Torsional levels of 1,1-dichloro-1,2-difluoroethane

Let φ be the F–C–C–F dihedral angle of 1,1-dichloro-1,2-difluoroethane (SMILES FCC(F)(Cl)Cl). In cm⁻¹, on 2π-periodic functions,

H = −(d/dφ)F(d/dφ) + V, F = 0.905 − 0.009 cos φ − 0.063 cos 2φ,
V = 1133 + 6 cos φ + 146 cos 2φ + 1061 cos 3φ − cos 4φ + 2 cos 5φ.

V was fitted to MP2/def2-TZVP energies along a relaxed scan (rms error 9 cm⁻¹), and F to the inverse reduced moment of inertia; the rounded numbers define H. Let E₀ < E₁ < … be the levels whose states are even in φ. Bound the ground level E₀ and the spacings above it, and find what they prove about the shape of 1,1-dichloro-1,2-difluoroethane. All claims are about this model, not about experiment.

Bounds, including derived ones, the tabulated min U and any figure marked "at least" or "at most", are rounded outwards (lower ones down, upper ones up). Percentages come from the printed numbers.

Between 0° and 180°, V peaks at 0° (2347.0) and 122° (2121.2). The well at 61° has V = 0.240 and V″ = 9798.37, so its harmonic quantum is √(2·0.934973·9798.37) = 135.360 and its harmonic ground level 67.920. The well at 180° has V = 209.000 and V″ = 9037.00, so its harmonic quantum is √(2·0.851000·9037.00) = 124.020 and its harmonic ground level 271.010.

For any S(φ), Barta's inequality with exp S gives E₀ ≥ min U, where U = V − (FS′)′ − FS′². A cosine series S makes U a polynomial in cos φ, whose minimum is checked by Sturm's theorem.

S = 25.4 cos φ − 13.1 cos 2φ gives U ≈ 517.3 + 636.7 cos φ + 421.4 cos 2φ + 432.7 cos 3φ + 305.7 cos 4φ + 21.4 cos 5φ − 10.8 cos 6φ, with the minima 38.0 at 61° and 48.3 at 146°.

S = 0.604 cos φ − 1.332 cos 2φ − 7.576 cos 3φ gives a U with the minima 66.29 at 57°, 66.29 at 67° and 262 at 180°.

S = 21.405 cos φ − 14.6344 cos 2φ − 2.214 cos 3φ − 1.4481 cos 4φ gives a U with the minima 66.642 at 57°, 66.645 at 66° and 66.757 at 159°.

cosines in S | best min U found | distance to the upper bound 67.350353, relative to the zero-point energy 67.1 | time
1 | 0.2 | 100% | 60 ms
2 | 38.0 | 44% | 100 ms
3 | 66.2 | 1.7% | 100 ms
4 | 66.64 | 1.1% | 200 ms
6 | 67.319 | 0.047% | 500 ms
8 | 67.3483 | 0.0031% | 700 ms
12 | 67.350290 | 9.4×10⁻⁵% | 1.2 s

Excited levels need another argument. Keep cos mφ for m ≤ M. Within the omitted waves H ≥ 0.833m², and only the first 5 of them couple back, so a finite matrix bounds every level from below. That floor passes E₂ only from m ≈ √(270.6/0.833) = 18.0. The upper ends are Ritz values, and the results after this table use M = 48.

M | E₀ | E₂ | time
8 | [−225, 140] | [−125, 457] | 8 ms
16 | [−57, 72] | [58, 274] | 10 ms
24 | [67.22, 67.39] | [240, 271] | 20 ms
32 | [67.35016, 67.35048] | [270.59406, 270.59455] | 30 ms
40 | [67.350352, 67.350353] | [270.594399, 270.594401] | 40 ms
48 | [67.350352, 67.350353] | [270.594399, 270.594400] | 50 ms

In this table Barta's bound with 4 cosines is passed at M = 24. The lowest harmonic level, 67.920, is too high by at least 0.56.

With E₁ in [200.5507, 200.5508], the spacing E₁ − E₀ is 133.20 to 133.21. The same truncation works in the other sector, where the bounds are subtracted before rounding. Among sin mφ, the lowest level is at most 4×10⁻⁹ above E₀. E₀ is about 2053.8 below the lowest peak, at 122°.

Which levels belong to the well at 180°? A Ritz vector's residual, over the certified distance to the neighbouring levels, bounds the error in any probability (Davis–Kahan), here by 2×10⁻⁵. The weights from 122° to 180°, with its symmetric images, are:

level | energy | weight
E₀ | [67.350352, 67.350353] | ≤ 0.001
E₁ | [200.5507, 200.5508] | ≤ 0.001
E₂ | [270.594399, 270.594400] | ≥ 0.999

So E₂ is the first of these levels to lie mostly in that range, and it is below the well's rim, 2121.2. That conformer of 1,1-dichloro-1,2-difluoroethane is 203.24 to 203.25 cm⁻¹ above the ground level. Against the well at 61°, the minima alone would say 208.76, and the harmonic levels 203.09.

Gaps and ratios use the printed bounds unless stated. Intermediate decimals and uncertified values are each rounded from full precision.